Whole electrons as constraints: HCS⁻ as the C–S bond stretches, (6e, 6o)

The model geometry is Cs, with these bond lengths in Å: C–S 1.69; C–H 1.14. Angle: H–C–S 105°. From there C–S is set to r = 1.69, 3.4, 4.2 and 5.4 Å, the pieces moving rigidly. At each point H is the Coulomb Hamiltonian of 6 electrons in the 6 active orbitals of a ¹A′ CASSCF/cc-pVDZ solution, with 9 inner orbitals (7 a′, 2 a″) kept full. This finite model is defined by its integrals in double precision, and its lower bounds say nothing about the continuum.

The active orbitals are rotated to diagonalize their Löwdin population on one side of the bond, A (C and H), assigned to A if that exceeds ½, and made natural within each side. At 5.4 Å, A has orbitals 1, 2, 3, 4 and 5 of these (Cs labels):
1 (a′): σ(C–H); H 1s 44%, C 2p 29%
2 (a′): on C; C 2s 63%, C 2p 36%
3 (a′): C 2p
4 (a″): C 2pπ
5 (a′): σ*(C–H); H 1s 52%, C 2p 35%
6 (a′): S 3p

E(r) is H's lowest singlet eigenvalue, in millihartree (mEh) from −435.939 hartree, and the stretching energy is E(5.4 Å) − E(1.69 Å). Do the density-matrix lower bounds share out fractions of an electron, and what does it buy to forbid that?

Energy bounds are rounded outwards (lower ones down, upper ones up). The gaps and percentages that follow come from the printed numbers.

⟨H⟩ is linear in the one- and two-electron density matrices (the moments), so its minimum under conditions that every state obeys is a lower bound, here certified in interval arithmetic. The minimizing moments are called the optimum. With annihilators a, occupations n = a†a and their total N, ⟨B†B⟩ ≥ 0 for any linear combination B of monomials aa (D), a†a† (Q) or a†a (G). For aaa (T1) or a†aa (T2), the three-electron terms cancel in ⟨B†B + BB†⟩ ≥ 0. The moments are spin-invariant, and obey the sum rules ⟨X(N − 6)⟩ = ⟨XS_z⟩ = 0 for X = 1 or a†a.

A count K, meaning a sum of occupations with integer coefficients, has integer eigenvalues, so ⟨(K − j)(K − j − 1)⟩ ≥ 0 for every whole j. This cut is linear in the moments. It says that if ⟨K⟩ has the fractional part f, then K's variance is at least f(1 − f), where G only asks for 0.

Full CI gives a numerically exact trial state Ψ, and a stretching energy of 125.905 mEh. Each lower bound below is followed by its gap to the trial energy, as a share of that. N_A counts the active electrons on A, and is listed by its mean and variance (rounded and uncertified).
r | E ≤ | N_A in Ψ | E ≥ by DQG | its N_A | E ≥ by DQG+T1+T2 | its N_A
1.69 Å | 0.292 | 4.856, 0.406 | −3.37 (2.9%) | 4.856, 0.400 | 0.241 (0.041%) | 4.856, 0.406
3.4 Å | 119.953 | 5.029, 0.047 | 110.59 (7.4%) | 5.028, 0.047 | 119.826 (0.10%) | 5.029, 0.047
4.2 Å | 125.704 | 5.004, 0.006 | 116.71 (7.1%) | 5.005, 0.007 | 125.594 (0.087%) | 5.004, 0.006
5.4 Å | 126.197 | 5.000, 0.000 | 117.42 (7.0%) | 5.001, 0.001 | 126.112 (0.068%) | 5.000, 0.000
At 5.4 Å neither optimum clearly breaks the cut for N_A, but other counts can still be too sharp.

At 5.4 Å, Ψ has the leading weights |221001⟩ 0.953, |201201⟩ 0.032, |021021⟩ 0.0075, |111021⟩ 0.0023 (digits are occupations), and the mean occupations 1.98, 1.93, 1.00, 0.07, 0.03, 1.00. The DQG optimum has 1.97, 1.92, 1.00, 0.08, 0.03, 1.00. A search over coefficients 0 and ±1 now adds, at first one at a time, cuts that are violated by over 0.001 (n with no arrow counts both spins). Each line describes the optimum under the cuts above it, only the first few are shown, and a sum marked ≈ was taken before rounding. From DQG, each line's cut is the best of up to six tried.

From DQG, where E ≥ 117.42:
K = n₁↑ + n₂↑ + n₅↓ + n₆↑ − n₁↓ − n₂↓ − n₅↑ has the mean 0.500 and the variance 0.236, below 0.500×0.500 = 0.250 (in Ψ, 0.500 and 0.254). Imposing ⟨K(K − 1)⟩ ≥ 0 gives E ≥ 117.57, with 1.7% of the gap closed.
K = n₂↑ + n₆ has the mean 1.9591 and the variance 0.0324, below 0.9591×0.0409 = 0.0392 (in Ψ, 1.9646 and 0.0342). Imposing ⟨(K − 1)(K − 2)⟩ ≥ 0 gives E ≥ 117.65, with 2.6% of the gap closed so far.
K = n₁↑ + n₄↓ + n₅↑ − n₄↑ − n₆↑ has the mean 0.5012 and the variance 0.2436, below 0.5012×0.4988 = 0.2500 (in Ψ, 0.5019 and 0.2567). Imposing ⟨K(K − 1)⟩ ≥ 0 gives E ≥ 117.73, with 3.5% of the gap closed so far.
K = n₃↓ + n₆ − n₁↑ − n₅↑ has the mean 0.4983 and the variance 0.2477, below 0.4983×0.5017 = 0.2500 (in Ψ, 0.4981 and 0.2532). Imposing ⟨K(K − 1)⟩ ≥ 0 gives E ≥ 117.77, with 4.0% of the gap closed so far.

At 3.4 Å, the orbitals are 1 [σ(C–H), a′], 2 [on C, a′], 3 [C 2p, a′], 4 [C 2pπ, a″], 5 [σ*(C–H), a′] and 6 [S 3p, a′], with the first 5 on A. Ψ has the leading weights |221001⟩ 0.907, |222000⟩ 0.037, |201201⟩ 0.031, |220002⟩ 0.0078, and the mean occupations 1.98, 1.93, 1.03, 0.07, 0.03, 0.97. The DQG optimum has 1.97, 1.91, 1.03, 0.09, 0.03, 0.97.

From DQG, where E ≥ 110.59:
K = n₁↑ + n₂↑ + n₆↑ − n₁↓ − n₂↓ has the mean 0.4860 and the variance 0.2418, below 0.4860×0.5140 = 0.2498 (in Ψ, 0.4855 and 0.2519). Imposing ⟨K(K − 1)⟩ ≥ 0 gives E ≥ 110.73, with 1.5% of the gap closed.
K = n₄↑ + n₅↓ + n₆↑ − n₄↓ − n₅↑ has the mean 0.4859 and the variance 0.2451, below 0.4859×0.5141 = 0.2498 (in Ψ, 0.4855 and 0.2546). Imposing ⟨K(K − 1)⟩ ≥ 0 gives E ≥ 110.80, with 2.2% of the gap closed so far.

The lower bounds after up to 24 such cuts each (at most 12 a round), with the share of each gap that the cut for N_A alone closes, and that all of them close (– if the search found none violated by over 0.001 at the start, or there was no gap):
r | DQG and cuts | N_A alone | all cuts | DQG+T1+T2 and cuts | N_A alone | all cuts
1.69 Å | −3.30 (2.9%) | – | 1.9% | 0.241 (0.041%) | – | –
3.4 Å | 110.83 (7.2%) | – | 2.6% | 119.826 (0.10%) | – | –
4.2 Å | 117.06 (6.9%) | – | 3.9% | 125.594 (0.087%) | – | –
5.4 Å | 117.84 (6.6%) | – | 4.8% | 126.112 (0.068%) | – | –

At 5.4 Å, DQG with cuts (6.2 s, the whole search included) is still looser than DQG+T1+T2 without (1 s). In this orbital space the stretching energy is at least 117.42 − 0.292 = 117.128 mEh by DQG, and at least 126.112 − 0.292 = 125.82 by DQG+T1+T2.